Classical Heisenberg spins on the oblique lattice, with J₁, J₂, J₃, J₅′ and J₆

The infinite oblique lattice consists of the integer points (x, y), with metric R² = 3x² + 2xy + 4y². Each site has a classical unit vector S in three dimensions, and H = Σ J Sᵢ·Sⱼ, counting each pair once, with couplings labelled by symmetry class.

class | R² | example | pairs per site
1 | 3 | (0,0) to (1,0) | 1
2 | 4 | (0,0) to (0,1) | 1
3 | 5 | (1,0) to (0,1) | 1
5′ | 12 | (0,0) to (2,0), a site at its midpoint | 1
6 | 15 | (1,0) to (0,2) | 1

Bound the ground-state energy per site, E₀, for (J₁, J₂, J₃, J₅′, J₆) = (−3, 1, 1, 1, 1), (6, 2, 3, 1, 2), (4, 3, 1, 1, 1) and (−4, 3, 2, 1, 1).

Decimal bounds are rounded outwards (lower ones down, upper ones up). The field that saturates the spins is rounded up, and gaps come from the printed bounds.

The Luttinger–Tisza method relaxes |S| = 1 on every site to ⟨|S|²⟩ = 1 on average. The energy is then a quadratic form in Fourier modes, so E₀ ≥ min λ(k), where λ is Λ = ½ Σ J e^(ik·r), summed over the separations r. Here k·r = ux + vy.
Λ = J₁ cos u + J₂ cos v + J₃ cos(u−v) + J₅′ cos 2u + J₆ cos(u−2v)

Symmetric points of the zone give:
k₁ = (0°, 0°): J₁ + J₂ + J₃ + J₅′ + J₆
k₂ = (180°, 0°): J₂ + J₅′ − J₁ − J₃ − J₆
k₃ = (0°, 180°): J₁ − J₂ − J₃ + J₅′ + J₆
k₄ = (180°, 180°): J₃ + J₅′ − J₁ − J₂ − J₆

For (−3, 1, 1, 1, 1), in terms of each class's mean C = ⟨Sᵢ·Sⱼ⟩, the energy per site is E = −3C₁ + C₂ + C₃ + C₅′ + C₆ ≥ −7. A squared sum of the spins a, b, c, … of a cluster is never negative, and averaging it over the cluster's symmetry images constrains these means. Brackets give the classes of its pairs. Elaborate squares can do better than simple ones, but are listed only where they match the best bound from λ.
On the straight row a (0,0), b (1,0), c (2,0) [ab, bc in class 1; ac in 5′], ⟨|2b − a − c|²⟩ = 6 − 8C₁ + 2C₅′, so L₁ = 3 − 4C₁ + C₅′ ≥ 0.
On the sites of L₁, L₂ = ⟨|a − b + c|²⟩ = 3 − 4C₁ + 2C₅′ ≥ 0.
On the triangle a (1,0), b (0,1), c (0,2) [bc in 2; ab in 3; ac in 6], L₃ = ⟨|a + b + c|²⟩ = 3 + 2C₂ + 2C₃ + 2C₆ ≥ 0. So E + 15/4 = (1/2)L₁ + (1/4)L₂ + (1/2)L₃ ≥ 0.
In floating point, λ = 1, 3, −3, 3 at the symmetric points. The least found is −3.5703, at k = (35.7°, 136.3°). A grid of N steps along each reciprocal period misses at most B(2π/N)²/8, where B sums bounds on Λ's second derivatives in those phases. With B = 15, the grids N = 8, 64, 8192 (refined only where needed, in interval arithmetic) have the least λ = −3.5355, −3.5695, −3.5703, and so prove E₀ ≥ −4.7, −3.588, −3.5704.
Coplanar spins at azimuth k·r on the site at r, with k = (35.7°, 136.3°), all at polar angle 90° (as whenever none is given), have C = (0.81208, −0.72297, −0.18395, 0.31896, −0.54610) and E ≤ −3.5703. So −3.5704 ≤ E₀ ≤ −3.5703. Relative to the size of the upper bound, the gaps were 96% (bonds), 5.0% (squares) and 0.0028% (Luttinger–Tisza, all from the grid and rounding). The lower bound used only ⟨|S|²⟩ = 1, so it holds for every mode. The uniform mode has eigenvalue 1, so at magnetization M, E ≥ −3.5704 + 4.5704M², and a field h ≥ 9.15, which adds −hM, saturates the spins.

For (6, 2, 3, 1, 2), E = 6C₁ + 2C₂ + 3C₃ + C₅′ + 2C₆ ≥ −14.
On the sites of L₁, ⟨|a + 2b + c|²⟩ = 6 + 8C₁ + 2C₅′, so L₄ = 3 + 4C₁ + C₅′ ≥ 0.
On the parallelogram a (1,−1), b (0,0), c (1,0), d (0,1) [bc in 1; ac, bd in 2; ab, cd in 3; ad in 6], ⟨|a + b + c + d|²⟩ = 4 + 2C₁ + 4C₂ + 4C₃ + 2C₆, so L₅ = 2 + C₁ + 2C₂ + 2C₃ + C₆ ≥ 0. So E + 8 = L₄ + L₅ + (1 + C₁) + (1 + C₃) + (1 + C₆) ≥ 0.
Here λ = 14, −8, 4, −6 at the symmetric points. The least found is −8, at k₂.
Collinear spins with k = (180°, 0°) have C = (−1, 1, −1, 1, −1) and E = −8. So E₀ = −8. The gaps were 75% (bonds) and 0 (squares).

For (4, 3, 1, 1, 1), E = 4C₁ + 3C₂ + C₃ + C₅′ + C₆ ≥ −10.
On the sites of L₁, L₆ = ⟨|a + b + c|²⟩ = 3 + 4C₁ + 2C₅′ ≥ 0.
On the sites of L₃, ⟨|a + b + 2c|²⟩ = 6 + 4C₂ + 2C₃ + 4C₆, so L₇ = 3 + 2C₂ + C₃ + 2C₆ ≥ 0. So E + 73/12 = (5/6)L₄ + (1/3)L₅ + (1/12)L₆ + (1/3)L₇ + (5/3)(1 + C₂) ≥ 0.
Here λ = 10, −2, 2, −6 at the symmetric points. The least found is −6.0034, at k = (163.5°, 177.2°). With B = 18, the grids N = 8, 64, 8192 have the least λ = −6, −6, −6.0034, and so prove E₀ ≥ −7.4, −6.022, −6.0035.
Coplanar spins with k = (163.5°, 177.2°) have C = (−0.9588, −0.9988, 0.9715, 0.8387, −0.9820) and E ≤ −6.0034. So −6.0035 ≤ E₀ ≤ −6.0034. The gaps were 67% (bonds), 1.3% (squares) and 0.0017% (Luttinger–Tisza, all from the grid and rounding).

For (−4, 3, 2, 1, 1), E = −4C₁ + 3C₂ + 2C₃ + C₅′ + C₆ ≥ −11. Better, E + 7 = L₁ + L₅ + (1 − C₁) + (1 + C₂) ≥ 0.
Here λ = 3, 5, −7, 3 at the symmetric points. The least found is −7, at k₃.
Collinear spins with k = (0°, 180°) have C = (1, −1, −1, 1, 1) and E = −7. So E₀ = −7. The gaps were 57% (bonds) and 0 (squares).